Replacing the long-range repulsion in a C₁₂H₁₂ non-Kekulé diradical with one square by a short-range lower bound

The molecule is C₁₂H₁₂, with the SMILES [CH2]C(=C)C=CC=C([CH2])C1=CC=C1. Its 12 carbons, numbered in that order, have one π orbital each, and the 12 bonds are 1–2–3, 4–5–6–7–8, 9–10–11–12, 2–4, 7–9 and 9–12. The Hamiltonian is H = −t Σ hᵢⱼ + U Σ nᵢ↑nᵢ↓ + Σ Vᵢⱼ(nᵢ − 1)(nⱼ − 1), where hᵢⱼ = Σσ (c†ᵢσ cⱼσ + h.c.) hops along a bond. Here t = 2.4 eV and U = 11.26 eV. The geometry is idealized as flat, with bonds of 1.4 Å, regular rings, radial bonds from the rings and 120° angles in the chains; 1–2–4–5, 2–4–5–6, 4–5–6–7, 5–6–7–9 and 6–7–9–10 are trans. The last sum has each pair of atoms once. At r Å apart, Vᵢⱼ is Ohno's form U/√(1 + (Ur/14.4)²) rounded to 0.01 eV, which at the shortest distances gives 7.59 eV at 1.40 Å, 6.11 eV at 1.98 Å and 5.25 eV at 2.425 Å.

E₀ is the lowest energy of this finite Pariser–Parr–Pople model with 12 π electrons. How much of the repulsion can a short-range model keep, while staying below it as an operator?

Bounds are rounded outwards (lower ones down, upper ones up), and the uniform repulsion W is rounded down. Errors come from the printed numbers.

Up to one-body terms the repulsion is ½Σᵢⱼ Vᵢⱼnᵢnⱼ, with Vᵢᵢ = U. Some of its rows are:
atom 1: 11.26, 7.59, 5.25, 5.25, 3.67, 2.87, 2.31, 2.20, 1.95, 1.65, 1.58, 1.83
atom 2: 7.59, 11.26, 7.59, 7.59, 5.25, 3.67, 2.87, 2.77, 2.31, 1.91, 1.79, 2.10
atom 3: 5.25, 7.59, 11.26, 5.25, 4.68, 3.28, 2.77, 2.87, 2.20, 1.86, 1.70, 1.94
atom 4: 5.25, 7.59, 5.25, 11.26, 7.59, 5.25, 3.67, 3.28, 2.87, 2.27, 2.13, 2.60
atom 5: 3.67, 5.25, 4.68, 7.59, 11.26, 7.59, 5.25, 4.68, 3.67, 2.79, 2.50, 3.08
atom 6: 2.87, 3.67, 3.28, 5.25, 7.59, 11.26, 7.59, 5.25, 5.25, 3.60, 3.24, 4.30

Put xᵢ = nᵢ − 1, so that Σxᵢ = 0; all eigenvalues below are on such neutral vectors. If V − W is positive semidefinite on them, dropping ½x·(V − W)x can only lower the energy. This is Onsager's argument, and it leaves the repulsion W and a one-body potential. The simpler model's ground state, tried in the full H, also gives an upper bound. A uniform on-site W can be as large as V's least eigenvalue, 1.761 eV, whose charge pattern is (0.002, 0.02, −0.02, −0.05, 0.15, −0.29, 0.54, −0.20, −0.56, 0.31, −0.23, 0.32). With W = 1.76 eV, the dropped term's mean in H's numerical ground state is spread over V's eigenvectors as follows.

eigenvalue v | ⟨x²⟩ along it | ½(v − 1.76)⟨x²⟩
1.761 | 0.5583 | 0.0003
2.129 | 0.6027 | 0.111
2.451 | 0.5044 | 0.174
3.183 | 0.4686 | 0.333
4.548 | 0.3149 | 0.439
4.789 | 0.3035 | 0.460
5.573 | 0.2828 | 0.539
6.098 | 0.2473 | 0.536
8.407 | 0.1437 | 0.478
13.829 | 0.0809 | 0.488
24.908 | 0.0289 | 0.334

A small semidefinite program then chooses, for each of three ranges, a W that is positive semidefinite on neutral vectors and makes that mean nearly least, and V − W ⪰ 0 is checked exactly after rounding. The longest-ranged W is not shown. The table has each entry where some W isn't 0.

atom or pair | V | W on-site | W up to one bond
1 | 11.26 | 5.57 | 4.81
2 | 11.26 | 0.65 | 4.65
3 | 11.26 | 5.04 | 5.80
4 | 11.26 | 3.29 | 4.56
5 | 11.26 | 1.19 | 3.28
6 | 11.26 | 3.15 | 3.45
7 | 11.26 | 0 | 4.64
8 | 11.26 | 4.91 | 5.83
9 | 11.26 | 1.94 | 2.19
10 | 11.26 | 1.34 | 4.35
11 | 11.26 | 2.96 | 7.10
12 | 11.26 | 1.47 | 4.67
1–2 | 7.59 | 0 | 1.64
2–3 | 7.59 | 0 | 1.75
2–4 | 7.59 | 0 | 1.47
4–5 | 7.59 | 0 | 1.09
5–6 | 7.59 | 0 | 0.61
6–7 | 7.59 | 0 | 1.20
7–8 | 7.59 | 0 | 1.97
7–9 | 7.59 | 0 | 1.12
9–10 | 7.59 | 0 | 0.02
9–12 | 7.59 | 0 | 0.12
10–11 | 7.59 | 0 | 2.32
11–12 | 7.59 | 0 | 2.55

Each interacting model's energy is certified by Barta's inequality in Lieb's cone of spin-reflection-positive states, in about 8.3 s. The best determinant found, with Sᶻ = 1, gives −22.005 eV, which is 1.008 eV above the last row's upper bound. Errors are measured from that bound, as shares of this correlation energy.

W | largest eigenvalue of V − W | dropped term's mean in H's state | Σ⟨nᵢ↑nᵢ↓⟩ in the simpler model | E₀ ≥ | E₀ ≤ | lower bound's error
none (Hartree) | 24.91 | 7.005 | degenerate | −31.865 | – | 878%
uniform on-site | 23.15 | 3.892 | 2.22 | −27.682 | −22.009 | 463%
on-site | 22.44 | 2.897 | 2.08 | −26.466 | −22.261 | 343%
up to one bond | 17.74 | 1.235 | 1.90 | −24.391 | −22.833 | 137%
up to two bonds | 9.58 | 0.644 | 1.83 | −23.692 | −22.975 | 67%
all of V | 0.00 | 0.000 | 1.77 | −23.014 | −23.013 | –

Cutting V off in the fluctuations x, while keeping the one-body potential, isn't safe. Taking U alone or U and the bonds' Vᵢⱼ as W leaves least eigenvalues of −9.50 and −10.51 eV in V − W, and gives energies of about −13.788 and −30.935 eV, the first of which is above E₀.